A particle in a polyiamond of 45 triangles

·· ·· ·· ·· ·· ▲A ▼B ▲C ▼D ▲E ·· ··
·· ·· ▲F ▼G ▲H ▼I ▲J ▼K ▲L ▼M ▲N ▼O
·· ·· ▼P ▲Q ▼R ▲S ▼T ▲U ▼V ▲W ▼X ▲Y
·· ▼Z ▲a ▼b ▲c ▼d ▲e ▼f ▲g ▼h ·· ··
▼i ▲j ▼k ▲l ▼m ▲n ▼o ▲p ▼q ·· ·· ··
·· ·· ·· ·· ·· ▼r ·· ▼s ·· ·· ·· ··

These equilateral triangles of side 1 are joined along their common edges. Bound the lowest eigenvalue λ₁ of the continuum −∇² with hard walls. Which corners limit the accuracy?

Bounds are rounded outwards (lower ones down, upper ones up), and the tabulated levels μ are rounded down. Gaps come from the printed bounds.

The area is 45√3/4, so Faber–Krahn gives λ₁ ≥ 0.9324. Along the three lattice directions, chord lengths ℓ are at most (5, 5, 5) in H, R, S, d, e, o and p; (5, 5, 4) in I, J, K, L, Q, T, U, V, W, b, c, f, g, h, m, n and q; (5, 5, 3) in M, N and X. Each chord costs at least π²/ℓ², |∇ψ|² is 2/3 of the three squared derivatives' sum, and no triangle, listed or not, has a smaller Σ1/ℓ² than the first, so λ₁ ≥ (2π²/3)(1/25 + 1/25 + 1/25) ≥ 0.7895.

Crouzeix–Raviart functions are linear on each triangle and match only at edge midpoints. Their lowest level μ obeys μu = 16u − 4s, where s sums u over the other edges of an edge's two triangles. By Collatz–Wielandt, the largest s/u for any positive u on the 56 inner edges bounds μ from below:

edge | u | s | s/u ≤
AB | 17 | 38 + 25 = 63 | 3.706
AI | 38 | 17 + 56 + 69 = 142 | 3.737
BC | 25 | 17 + 24 + 51 = 92 | 3.680
CD | 24 | 25 + 51 + 14 = 90 | 3.750
CK | 51 | 25 + 24 + 74 + 67 = 190 | 3.726
DE | 14 | 24 + 28 = 52 | 3.715
EM | 28 | 14 + 54 + 35 = 103 | 3.679
FG | 14 | 14 + 37 = 51 | 3.643
FP | 14 | 14 + 37 = 51 | 3.643
GH | 37 | 14 + 56 + 66 = 136 | 3.676
HI | 56 | 38 + 37 + 66 + 69 = 210 | 3.750
HR | 66 | 37 + 56 + 66 + 87 = 246 | 3.728
IJ | 69 | 38 + 56 + 74 + 91 = 259 | 3.754
JK | 74 | 51 + 69 + 91 + 67 = 278 | 3.757
JT | 91 | 69 + 74 + 99 + 98 = 340 | 3.737
KL | 67 | 51 + 74 + 54 + 72 = 251 | 3.747
LM | 54 | 28 + 67 + 72 + 35 = 202 | 3.741
LV | 72 | 67 + 54 + 86 + 63 = 270 | 3.750
MN | 35 | 28 + 54 + 18 + 30 = 130 | 3.715
NO | 18 | 35 + 30 = 65 | 3.612
NX | 30 | 35 + 18 + 40 + 19 = 112 | 3.734
PQ | 37 | 14 + 66 + 58 = 138 | 3.730
QR | 66 | 66 + 37 + 58 + 87 = 248 | 3.758
Qb | 58 | 37 + 66 + 46 + 67 = 216 | 3.725
RS | 87 | 66 + 66 + 99 + 96 = 327 | 3.759
ST | 99 | 91 + 87 + 96 + 98 = 372 | 3.758
Sd | 96 | 87 + 99 + 84 + 90 = 360 | 3.750
TU | 98 | 91 + 99 + 86 + 90 = 366 | 3.735
UV | 86 | 72 + 98 + 90 + 63 = 323 | 3.756
Uf | 90 | 98 + 86 + 85 + 66 = 335 | 3.723
VW | 63 | 72 + 86 + 40 + 38 = 236 | 3.747
WX | 40 | 30 + 63 + 38 + 19 = 150 | 3.750
Wh | 38 | 63 + 40 + 37 = 140 | 3.685
XY | 19 | 30 + 40 = 70 | 3.685
Za | 20 | 46 + 27 = 73 | 3.650
ab | 46 | 58 + 20 + 27 + 67 = 172 | 3.740
ak | 27 | 20 + 46 + 14 + 21 = 101 | 3.741
bc | 67 | 58 + 46 + 84 + 62 = 250 | 3.732
cd | 84 | 96 + 67 + 62 + 90 = 315 | 3.750
cm | 62 | 67 + 84 + 35 + 47 = 233 | 3.759
de | 90 | 96 + 84 + 85 + 73 = 338 | 3.756
ef | 85 | 90 + 90 + 73 + 66 = 319 | 3.753
eo | 73 | 90 + 85 + 52 + 46 = 273 | 3.740
fg | 66 | 90 + 85 + 37 + 35 = 247 | 3.743
gh | 37 | 38 + 66 + 35 = 139 | 3.757
gq | 35 | 66 + 37 + 27 = 130 | 3.715
ij | 4 | 14 | 3.500
jk | 14 | 27 + 4 + 21 = 52 | 3.715
kl | 21 | 27 + 14 + 35 = 76 | 3.620
lm | 35 | 62 + 21 + 47 = 130 | 3.715
mn | 47 | 62 + 35 + 52 + 27 = 176 | 3.745
no | 52 | 73 + 47 + 27 + 46 = 193 | 3.712
nr | 27 | 47 + 52 = 99 | 3.667
op | 46 | 73 + 52 + 27 + 20 = 172 | 3.740
pq | 27 | 35 + 46 + 20 = 101 | 3.741
ps | 20 | 46 + 27 = 73 | 3.650

So μ ≥ 16 − 4×109/29 = 28/29, from RS. Liu's bound 1/λ₁ ≤ 1/μ + (0.1893h)² allows for what such functions miss on triangles of side h. With h = 1 it gives λ₁ ≥ 0.9332. From above, take a continuous piecewise linear ψ with these values on the lattice with h = 1/2, where dots lie on the wall:

                         ·   ·   ·   ·   ·
                       ·   4   5   5   3   ·
             ·   ·   ·   7  10  10   9   5   ·   ·   ·
           ·   3   6  10  14  15  14  10   6   2   ·
         ·   3   7  12  16  19  18  15  10   5   ·
           ·   6  12  17  20  20  17  12   6   2   ·
     ·   ·   ·   9  15  19  20  18  13   7   ·   ·   ·
       ·   2   6  11  15  17  16  13   7   ·
 ·   ·   ·   3   7  10  12  13  11   6   ·
   ·   0   1   3   5   7   7   7   5   ·
     ·   ·   ·   ·   ·   3   ·   2   ·
                       ·   ·   ·   ·
                         ·       ·

With Σψ² = 8173 and Σψψ′ = 22715 over neighbouring pairs, λ₁ ≤ 32(24519 − 22715)/(24519 + 22715) ≤ 1.223. On finer meshes, the same two methods give:

h | edges | μ | lower | upper | gap/upper | time
1/2 | 247 | 1.109 | 1.098 | 1.213 | 9.5% | 20 ms
1/4 | 1034 | 1.136 | 1.133 | 1.174 | 3.5% | 30 ms
1/8 | 4228 | 1.146 | 1.145 | 1.161 | 1.4% | 0.1 s
1/16 | 17096 | 1.1505 | 1.1503 | 1.1560 | 0.49% | 1.3 s (also bounding λ₂ to λ₅)

The finest mesh also proves λ₂ ≥ ρ = 2.47. For a normalized trial state u of energy Λ < ρ and a field σ with div σ = −Λu, let η² = ∫|σ − ∇u|². Lehmann–Goerisch gives 1/λ₁ ≤ 1/Λ + ρη²/(Λ²(ρ − Λ)).

degree | triangles | η² | lower | upper Λ | gap/upper | time
2 | 180 | 0.010 | 1.141 | 1.1605 | 1.7% | 20 ms
4 | 180 | 0.00245 | 1.1501 | 1.1547 | 0.40% | 40 ms
2 | 340, graded | 0.0014 | 1.1517 | 1.15442 | 0.24% | 30 ms
4 | 500, graded | 1.2×10⁻⁵ | 1.153156 | 1.153179 | 0.0020% | 0.1 s

At a corner of angle θ, ψ grows as r to the power 180°/θ. With degree 4 and no grading, the small triangles that touch singular corners hold these shares of η²:

corner shared by | angle | exponent | share
PQZab | 300° | 3/5 | 40.1%
noprs | 300° | 3/5 | 32.5%
AGHI | 240° | 3/4 | 9.4%
WXYh | 240° | 3/4 | 4.5%
lmnr | 240° | 3/4 | 4.4%
Zaijk | 300° | 3/5 | 4.1%
EMNO | 240° | 3/4 | 3.0%
NOXY | 240° | 3/4 | 1.6%
the other five together | – | – | 0.1%

The rest of the mesh holds 0.3%.